Ising network of six spins with a mode that stretches three bonds

With Pauli matrices X, Y, Z, and no cut-off on the quanta, whose energy is the unit,
H = h + a†a + gV(a + a†), g = 0.8,
h = 0.5(X₁ + X₂ + X₃ + X₄ + X₅ + X₆) − 0.25(Z₁Z₂ + Z₂Z₃ + Z₂Z₄ + Z₃Z₄ + Z₃Z₅ + Z₃Z₆ + Z₄Z₅ + Z₄Z₆),
V = Z₁Z₂ + Z₃Z₆ + Z₄Z₅.
Enclose the lowest energy E.

Bounds are rounded outwards (lower ones down, upper ones up). Gaps come from the printed numbers.

h has the lowest level −3.362. With |A|² = A†A, dropping |a + gV|² leaves h − 0.64V² ≥ −8.013, where
V² = 3 + 2(Z₁Z₂Z₃Z₆ + Z₁Z₂Z₄Z₅ + Z₃Z₄Z₅Z₆).
The bound ignores the commutators
C = [h, V] = −i(Y₁Z₂ + Z₁Y₂ + Y₃Z₆ + Z₃Y₆ + Y₄Z₅ + Z₄Y₅),
D = [V, C] = −2(X₁ + X₂ + X₃ + X₄ + X₅ + X₆),
C†C = 6 + 2(X₁X₂ + X₃X₆ + X₄X₅) + 2(Y₁Z₂Y₃Z₆ + Y₁Z₂Z₃Y₆ + Z₁Y₂Y₃Z₆ + Z₁Y₂Z₃Y₆ + Y₁Z₂Y₄Z₅ + Y₁Z₂Z₄Y₅ + Z₁Y₂Y₄Z₅ + Z₁Y₂Z₄Y₅ + Y₃Y₄Z₅Z₆ + Y₃Z₄Y₅Z₆ + Z₃Y₄Z₅Y₆ + Z₃Z₄Y₅Y₆).

Eigenstates have ⟨[H, Va]⟩ = ⟨(C − V)a − gV²⟩ = 0. Adding cg times this and its adjoint turns the square into |a + g(1 − c)V − gcC|², and leaves h − g²[(1 + c²)V² − c(1 − c)D + c²C†C]. Its lowest level, a lower bound on E for any c, is at least −7.990 at c = 0.02, −7.983 at 0.03, −7.976 at 0.05, −8.002 at 0.1 and −8.091 at 0.15 (near the best of eleven values tried, 20 ms in all). For c = 0.05 the operator is
h − 0.6416V² + 0.0304D − 0.0016C†C = −1.9344 + 0.4392(X₁ + X₂ + X₃ + X₄ + X₅ + X₆) − 0.0032(X₁X₂ + X₃X₆ + X₄X₅) − 0.25(Z₁Z₂ + Z₂Z₃ + Z₂Z₄ + Z₃Z₄ + Z₃Z₅ + Z₃Z₆ + Z₄Z₅ + Z₄Z₆) − 0.0032(Y₁Z₂Y₃Z₆ + Y₁Z₂Z₃Y₆ + Z₁Y₂Y₃Z₆ + Z₁Y₂Z₃Y₆ + Y₁Z₂Y₄Z₅ + Y₁Z₂Z₄Y₅ + Z₁Y₂Y₄Z₅ + Z₁Y₂Z₄Y₅ + Y₃Y₄Z₅Z₆ + Y₃Z₄Y₅Z₆ + Z₃Y₄Z₅Y₆ + Z₃Z₄Y₅Y₆) − 1.2832(Z₁Z₂Z₃Z₆ + Z₁Z₂Z₄Z₅ + Z₃Z₄Z₅Z₆).

The adiabatic bound works with the coordinate q = (a + a†)/2 instead. The zero-point energy of an oscillator of frequency κ gives a†a ≥ (1 − κ²)q² − (1 − κ)/2, and what is left can be minimized at each q. The lowest level of h + 1.6qV is concave in q, so it lies above its chords, and its slope is at most 4.8 in size. At q = −2.8, −2.4, …, 2.8 it is at least −15.591, −13.693, −11.803, −9.926, −8.071, −6.264, −4.585, −3.363, −3.343, −4.432, −5.988, −7.719, −9.526, −11.371, −13.239. With κ = 0.05 the worst piece is −2.353 + 4.725q + 0.9975q² − 0.475, at q ≈ −2.368, so E ≥ −8.424. A finer and wider grid gives −8.424 at κ = 0.05, and a coherent state at q = −2.4 gives E ≤ −7.932.

Ritz gives −4.554 with 1 quantum, −5.524 with 2, −6.729 with 4, −7.703 with 8 and −7.93921 with 16. From below, E ≥ x if every 64×64 pivot Fₙ = h + n − x − (n + 1)g²VFₙ₊₁⁻¹V is positive, where a completed square shows Fₙ ≥ n/2 for large n. With that and Ritz at 44 quanta, E is in [−7.9398452, −7.9398451] (0.2 s). Relative to the shift from h's level (≈ 4.58) the gaps are 1.6% (square), 0.79% (commutator) and 11% (adiabatic).

uncertified means | h | V² | D | C†C
lowest level at c = 0 | −2.48 | 8.65 | 2.21 | 6.43
at c = 0.05 | −2.41 | 8.74 | 1.86 | 6.41
Ritz state, with ⟨a†a⟩ ≈ 5.6 | −2.34 | 8.82 | 1.51 | 6.57

As g varies, with the lower bounds on the left:
g | square | commutator (c) | adiabatic (κ) | E | coherent state
0.2 | −3.534 | −3.496 (0.2) | −3.690 (0.65) | [−3.469, −3.468] | −3.432
0.4 | −4.187 | −4.100 (0.15) | −4.427 (0.2) | [−4.030, −4.029] | −3.982
0.6 | −5.656 | −5.596 (0.1) | −6.008 (0.1) | [−5.543, −5.542] | −5.525
0.8 | −8.013 | −7.976 (0.05) | −8.424 (0.05) | [−7.940, −7.939] | −7.932
1.2 | −15.081 | −15.063 (0.03) | −15.543 (0) | [−15.044, −15.043] | −15.034
1.6 | −25.110 | −25.100 (0.02) | −25.588 (0) | [−25.088, −25.087] | −25.085